The best shape of cluster for the t–J model on the square-octagon lattice at n = 5/8

Spin-½ electrons move on an infinite two-dimensional lattice with sites A, B, C and D in each cell, and the operators c are projected so that no site is doubly occupied. Each cell's bonds, with the far end's cell offset in brackets, are of two types:
  α (in squares): A–B, A–D, B–C, C–D, with t = 1, J = 0.3
  β (between squares): A–C(1,0), B–D(0,1), with t = 0.5, J = 0.07
Each site has three bonds.

  H = Σ_bonds [−t T_ij + J(S_i·S_j − (1/4) n_i n_j)],

with T_ij = Σ_σ (c†_iσ c_jσ + h.c.), n_i = n_i↑ + n_i↓ and S_i the spin at i. There are n = 5/8 electrons per site, or 5/2 per cell, and e is the ground-state energy per site.

Which of these clusters of eight sites gives the highest lower bound on e? Sites are named by position, so B10 is site B of cell (1,0).
  (a) A01 B01 A02 D02 B10 C11 D11 C12
  (b) A00 B00 C00 A01 D01 B10 C10 D11
  (c) A00 B00 C00 A01 B01 D01 C11 D11
  (d) A00 B00 C00 A01 C01 D01 B10 C10
  (e) A00 B00 C00 D00 A01 D01 C10 C11
  (f) A00 B00 C00 D00 A01 D01 C11 D11
  (g) A00 B00 C00 D00 A01 C01 D01 C10
  (h) A00 B00 C00 D00 A01 D01 B10 C10
  (i) A00 B00 C00 D00 A01 B01 C01 D01

Bounds are rounded outwards (lower ones down, upper ones up). Gaps come from the printed numbers.

Averaging a ground state over the lattice's symmetries keeps its energy and gives equivalent terms equal means. All sites are equivalent. So if a cluster operator h has the same total coefficient, for each type of term, as one cell of H − μ Σ n_i, then 4e − 2.5μ = ⟨h⟩, which is at least the lowest level λ of h over all sectors of particle number and Sᶻ. Each bound has its own best μ, and a cluster's means refer to a mixture of the lowest states of h with the right density. A cell has four α bonds and two β bonds, so with the sites numbered as listed, equal weights are:
cluster | bonds | shape | weight of a bond (α, β) | of a site
(a) | α 12 34 67, β 16 24 38 57 | path | 4/3, 1/2 | 1/2
(b) | α 12 23 45 67, β 17 25 68 | tree | 1, 2/3 | 1/2
(c) | α 12 23 45 46 78, β 26 47 | tree | 4/5, 1 | 1/2
(d) | α 12 23 46 56 78, β 18 26 | tree | 4/5, 1 | 1/2
(e) | α 12 14 23 34 56, β 17 26 58 | 4-ring, four dangling sites | 4/5, 2/3 | 1/2
(f) | α 12 14 23 34 56 78, β 26 57 | 4-ring, four dangling sites | 2/3, 1 | 1/2
(g) | α 12 14 23 34 57 67, β 18 27 | 4-ring, four dangling sites | 2/3, 1 | 1/2
(h) | α 12 14 23 34 56 78, β 18 26 | 4-ring, four dangling sites | 2/3, 1 | 1/2
(i) | α 12 14 23 34 56 58 67 78, β 28 | two 4-rings | 1/2, 2 | 1/2

Upper bounds come from trial states. Uncorrelated sites, filled at random, have energy −67/2048. A Fermi sea with one fixed spin direction on each site (a net spin of 0.31 per site) gives e ≤ −0.5757. Separate strips holding 11/12 of the bonds, in matrix-product states of bond dimension 120, give e ≤ −0.6704. A gap is the distance from a lower bound to −0.6704, relative to the energy −67/2048 + 0.6704 ≈ 0.6377 gained over the uncorrelated sites.

Each bound is at its best μ. N lists the particle numbers in one optimal mixture, with uncertified probabilities.
cluster | equal weights | optimized weights | gap | N | seconds
(a) | −1.0328 | −0.9000 | 36% | 5 | 0.5
(b) | −0.9347 | −0.8348 | 26% | 4 (0.137), 5 (0.726), 6 (0.137) | 1
(c) | −0.8710 | −0.8271 | 25% | 4 (0.054), 5 (0.891), 6 (0.055) | 0.7
(d) | −0.8748 | −0.8221 | 24% | 4 (0.07), 5 (0.86), 6 (0.07) | 0.8
(e) | −0.8491 | −0.7429 | 11% | 4 (0.09), 5 (0.82), 6 (0.09) | 3
(f) | −0.8171 | −0.7608 | 14% | 4 (0.093), 5 (0.813), 6 (0.094) | 2
(g) | −0.8182 | −0.7384 | 11% | 5 | 1
(h) | −0.7926 | −0.7392 | 11% | 5 | 0.6
(i) | −0.7709 | −0.7414 | 11% | 4 (0.01), 5 (0.98), 6 (0.01) | 0.3

Cluster (g) is best after optimization, while with equal weights (i) is best. More bonds do not settle it: (i) has 9, against 8 in (g). Reweighting helps (a) most, by 0.1328.

The weights of (a), at μ = 1.12, round to
  h = −1.96 T_12 − 2.04(T_34 + T_67)/2 − 0.93(T_16 + T_24)/2 − 0.07(T_38 + T_57)/2 + 0.59 S_1·S_2 + 0.61(S_3·S_4 + S_6·S_7)/2 + 0.09(S_1·S_6 + S_2·S_4)/2 + 0.05(S_3·S_8 + S_5·S_7)/2 − 0.17 n_1 n_2 − 0.13(n_3 n_4 + n_6 n_7)/2 − 0.02(n_1 n_6 + n_2 n_4)/2 − 0.015(n_3 n_8 + n_5 n_7)/2 − 2.18(n_1 + n_2)/2 − 1.03(n_3 + n_7)/2 − 1.28(n_4 + n_6)/2 + 0.01(n_5 + n_8)/2.
With 0, 1, 2, … electrons the lowest levels are about 0.00, −3.15, −4.82, −6.356, −6.397, −6.400, −6.391, −6.20, −5.72. The proved minimum gives e ≥ [−6.4000 + 1.12 × 2.5]/4 = −0.9000.

For (g), at μ = 0.79, h is the sum over rows of the coefficient times the average of the operators.
operators | equal share | mean at equal shares (uncertified) | optimized coefficient, rounded
T_ij on α bonds, total −4:
  T_12 | 1/6 | 0.59 | −1.18
  T_14 | 1/6 | 0.62 | −0.8
  T_23 | 1/6 | 0.67 | −1.04
  T_34 | 1/6 | 0.69 | −0.69
  T_57, T_67 | 1/3 | 0.68 | −0.29
T_ij on β bonds, total −1:
  T_18 | 1/2 | 0.52 | −0.25
  T_27 | 1/2 | 0.30 | −0.75
S_i·S_j on α bonds, total 1.2:
  S_1·S_2 | 1/6 | −0.07 | 0.64
  S_1·S_4 | 1/6 | −0.08 | 0.21
  S_2·S_3 | 1/6 | −0.12 | 0.37
  S_3·S_4 | 1/6 | −0.13 | 0.01
  S_5·S_7, S_6·S_7 | 1/3 | −0.20 | −0.03
n_i n_j on α bonds, total −0.3:
  n_1 n_2 | 1/6 | 0.21 | −0.21
  n_1 n_4 | 1/6 | 0.20 | −0.08
  n_2 n_3 | 1/6 | 0.19 | −0.28
  n_3 n_4 | 1/6 | 0.19 | −0.12
  n_5 n_7, n_6 n_7 | 1/3 | 0.28 | 0.39
S_i·S_j on β bonds, total 0.14:
  S_1·S_8 | 1/2 | −0.02 | 0.12
  S_2·S_7 | 1/2 | −0.01 | 0.02
n_i n_j on β bonds, total −0.035:
  n_1 n_8 | 1/2 | 0.37 | 0
  n_2 n_7 | 1/2 | 0.29 | −0.035
n_i, total −3.16:
  n_1 | 1/8 | 0.52 | −0.57
  n_2 | 1/8 | 0.56 | −0.66
  n_3 | 1/8 | 0.53 | −0.47
  n_4 | 1/8 | 0.56 | −0.62
  n_5, n_6 | 1/4 | 0.72 | −0.36
  n_7 | 1/8 | 0.55 | −0.54
  n_8 | 1/8 | 0.85 | 0.06
The levels are about 0.00, −2.60, −4.24, −4.86, −4.926, −4.929, −4.923, −4.70, −4.13. The proved minimum gives e ≥ [−4.9294 + 0.79 × 2.5]/4 = −0.7386. A separate certificate, not shown, has less rounded coefficients, and its own minimum over all particle numbers gives −0.7384. Equal weights let ⟨n_8⟩ exceed ⟨n_1⟩ by 0.33, and the optimum brings both to about 0.63.

The gap 0.0680 of (g) splits among the terms of H by the difference of their uncertified means:
term | coefficient per site | mean in the bound | in the best trial state | part of the gap
T_ij on α bonds | −1 | 0.547 | 0.550 | −0.003
T_ij on β bonds | −0.25 | 0.501 | 0.232 | 0.067
S_i·S_j on α bonds | 0.3 | −0.126 | −0.115 | 0.003
Three smaller terms, not listed, make up 0.001.

Two shapes can share H, each adding its own λ. Pairing (g) with (a), (b), (c), (d), (e), (f), (h) or (i) gains nothing at this precision.

Result: −0.7384 ≤ e ≤ −0.6704, a gap of 11%. The lower bound comes from the separate certificate for cluster (g). The best mean-field energy found, −0.5757, is too high by 0.0947 to 0.1627.

With J tripled, the optimized bounds become (a) −1.0597, (b) −1.0056, (c) −0.9982, (d) −0.9931, (e) −0.8892, (f) −0.9033, (g) −0.8853, (h) −0.8853 and (i) −0.8813, so now (i) is best.